Two-sided bounds for a Dirac particle in a hollow Gaussian well

In the continuum in three dimensions (ħ = c = 1, unit mass), the radial Dirac equations are G′ + κG/r = (1 + E − V)F and F′ − κF/r = (1 − E + V)G, with V = −0.3r²e^(−0.08r²). Bound the lowest level above −1 for κ = −3 (3d5/2), κ = 2 (3d3/2) and κ = −4 (4f7/2). Errors are relative to the binding energy 1 − E.

Bounds are rounded outwards (lower ones down, upper ones up). Errors come from the printed numbers.

Eliminating F shows that Q = ∫[(G′ + κG/r)²/(1 + E − V) + (1 − E + V)G²] dr vanishes on an eigenfunction. Its denominator is positive for E > −1, as V ≤ 0. Completing the square with any guess y(r) for −F/G gives Q ≥ ∫(1 + y²)(L − E)G² dr, where L = V + (1 − y² + y′ − 2κy/r)/(1 + y²). So E ≥ inf L. Since Q falls as E rises, any G with Q < 0 at a trial energy under 1 puts a level below it (Talman's minimax). Averages are taken in G². From a simple start, and with coefficients from convex optimization, each step adds the term that does best and can be rounded and proved in interval arithmetic, with near ties going to the shorter formula. A few of the others, picked by rank, are compared with it, using unrounded and uncertified optima. The tables give L at a few radii, the lower bound's error, and the time to round and prove it. Errors are measured from the middle of a validated node count's interval.

Take κ = −3 (3d5/2).
1. With y = 0.3, L = V + (0.91 + 1.8/r)/1.09 ≥ −0.096, tightest at r ≈ 3.8.
2. Adding r e^(−0.5r) removes 60% of the error. That gain would be 67% as large with r/(4 + r²) and 15% with r/(25 + r²). With y = 0.95 − 1.1r e^(−0.5r), y′ + 6y/r = 5.7/r + 0.55(r − 14)e^(−0.5r) and L ≥ 0.042, tightest at r ≈ 3.8 and ∞.
3. Adding e^(−0.05r) removes 84% of the error. That gain would be about as large with r/√(400 + r²) and 9.2% with r/√(1 + r²). With y = 0.3 − 2.3r e^(−0.5r) + 1.618e^(−0.05r), y′ + 6y/r = 1.8/r + 1.15(r − 14)e^(−0.5r) + 0.0809(120/r − 1)e^(−0.05r) and L ≥ 0.12, tightest at r ≈ 2.9 and 4.5.
A node count gives 0.1345 < E < 0.1346.
step | L(2) | L(3.1) | L(3.9) | L(4.9) | L(6) | error | time
1 | 0.789 | 0.031 | −0.093 | 0.117 | 0.504 | 27% | 20 ms
2 | 0.504 | 0.105 | 0.043 | 0.156 | 0.364 | 11% | 0.1 s
3 | 0.260 | 0.123 | 0.127 | 0.127 | 0.191 | 1.7% | 0.2 s
G = r³ e^(−0.85r) has ⟨V⟩ ≈ −1.04830 and ⟨0.85²/(1.273 − V)⟩ ≈ 0.32036, whose sum is below −0.727, so E ≤ 0.273 (16%). G = r³ e^(−0.109r²) has ⟨V⟩ ≈ −1.17981 and ⟨(0.218r)²/(1.163 − V)⟩ ≈ 0.34198, whose sum is below −0.837, so E ≤ 0.163 (3.3%). The Schrödinger equation gives about 0.1715, rest mass included, which these bounds exclude even without the node count.

Take κ = 2 (3d3/2).
1. With y = −4.7/r + 0.94, y′ − 4y/r = 23.5/r² − 3.76/r and L ≥ 0.059, tightest at r ≈ 0, 3.8 and ∞.
2. Adding r/(100 + r²) removes 83% of the error. That gain would be 99% as large with r e^(−0.1r). With y = −2.6/r − 0.57 + 30r/(100 + r²), y′ − 4y/r = 13/r² + 2.28/r − 150(60 + r²)/(100 + r²)² and L ≥ 0.112, tightest at r ≈ 2.9 and 4.5.
3. Adding e^(−2r) removes 33% of the error. That gain would be 85% as large with r e^(−r). With y = −2.03/r − 0.89 + 35.17r/(100 + r²) − 9e^(−2r), y′ − 4y/r = 10.15/r² + 3.56/r − 175.85(60 + r²)/(100 + r²)² + (36/r + 18)e^(−2r) and L ≥ 0.1157, tightest at r ≈ 2.9, 4.5 and ∞.
A node count gives 0.12304 < E < 0.12305.
step | L(2) | L(3) | L(3.9) | L(4.9) | L(6) | error | time
1 | 0.135 | 0.097 | 0.060 | 0.155 | 0.371 | 7.3% | 0.1 s
2 | 0.188 | 0.113 | 0.117 | 0.117 | 0.174 | 1.3% | 0.2 s
3 | 0.1465 | 0.1161 | 0.1198 | 0.1192 | 0.1708 | 0.84% | 0.4 s
G = r³ e^(−0.8r) has ⟨V⟩ ≈ −1.01022 and ⟨(5/r − 0.8)²/(1.291 − V)⟩ ≈ 0.30077, whose sum is below −0.709, so E ≤ 0.291 (19%). G = r³ e^(−0.0971r²) has ⟨V⟩ ≈ −1.14487 and ⟨(5/r − 0.1942r)²/(1.167 − V)⟩ ≈ 0.31085, whose sum is below −0.833, so E ≤ 0.167 (5.0%).

Take κ = −4 (4f7/2).
1. With y = 0.4, L = V + (0.84 + 3.2/r)/1.16 ≥ 0.078, tightest at r ≈ 4.0.
2. Adding r e^(−0.5r) removes 45% of the error. That gain would be 82% as large with r/(1 + r²). With y = 0.83 − 0.8r e^(−0.5r), y′ + 8y/r = 6.64/r + 0.4(r − 18)e^(−0.5r) and L ≥ 0.172, tightest at r ≈ 3.9.
3. Adding e^(−0.05r) removes 89% of the error. That gain would be 99.8% as large with r/√(400 + r²). With y = −0.1 − 2.4r e^(−0.5r) + 2.207e^(−0.05r), y′ + 8y/r = −0.8/r + 1.2(r − 18)e^(−0.5r) + 0.11035(160/r − 1)e^(−0.05r) and L ≥ 0.276, tightest at r ≈ 3.0 and 4.5.
A node count gives 0.2886 < E < 0.2887.
step | L(2) | L(3.3) | L(4.1) | L(5) | L(6) | error | time
1 | 1.232 | 0.193 | 0.083 | 0.261 | 0.578 | 30% | 20 ms
2 | 0.931 | 0.243 | 0.176 | 0.303 | 0.519 | 16% | 0.1 s
3 | 0.512 | 0.280 | 0.279 | 0.285 | 0.340 | 1.8% | 0.2 s
G = r⁴ e^(−r) has ⟨V⟩ ≈ −1.02520 and ⟨1²/(1.4 − V)⟩ ≈ 0.42418, whose sum is below −0.6, so E ≤ 0.4 (16%). G = r⁴ e^(−0.13r²) has ⟨V⟩ ≈ −1.18735 and ⟨(0.26r)²/(1.305 − V)⟩ ≈ 0.49175, whose sum is below −0.695, so E ≤ 0.305 (2.3%).

Without the node counts, the best bounds above put E(2) − E(−3) between −0.048 and 0.047, which leaves the sign of this spin–orbit splitting open, and E(−4) − E(2) between 0.109 and 0.190.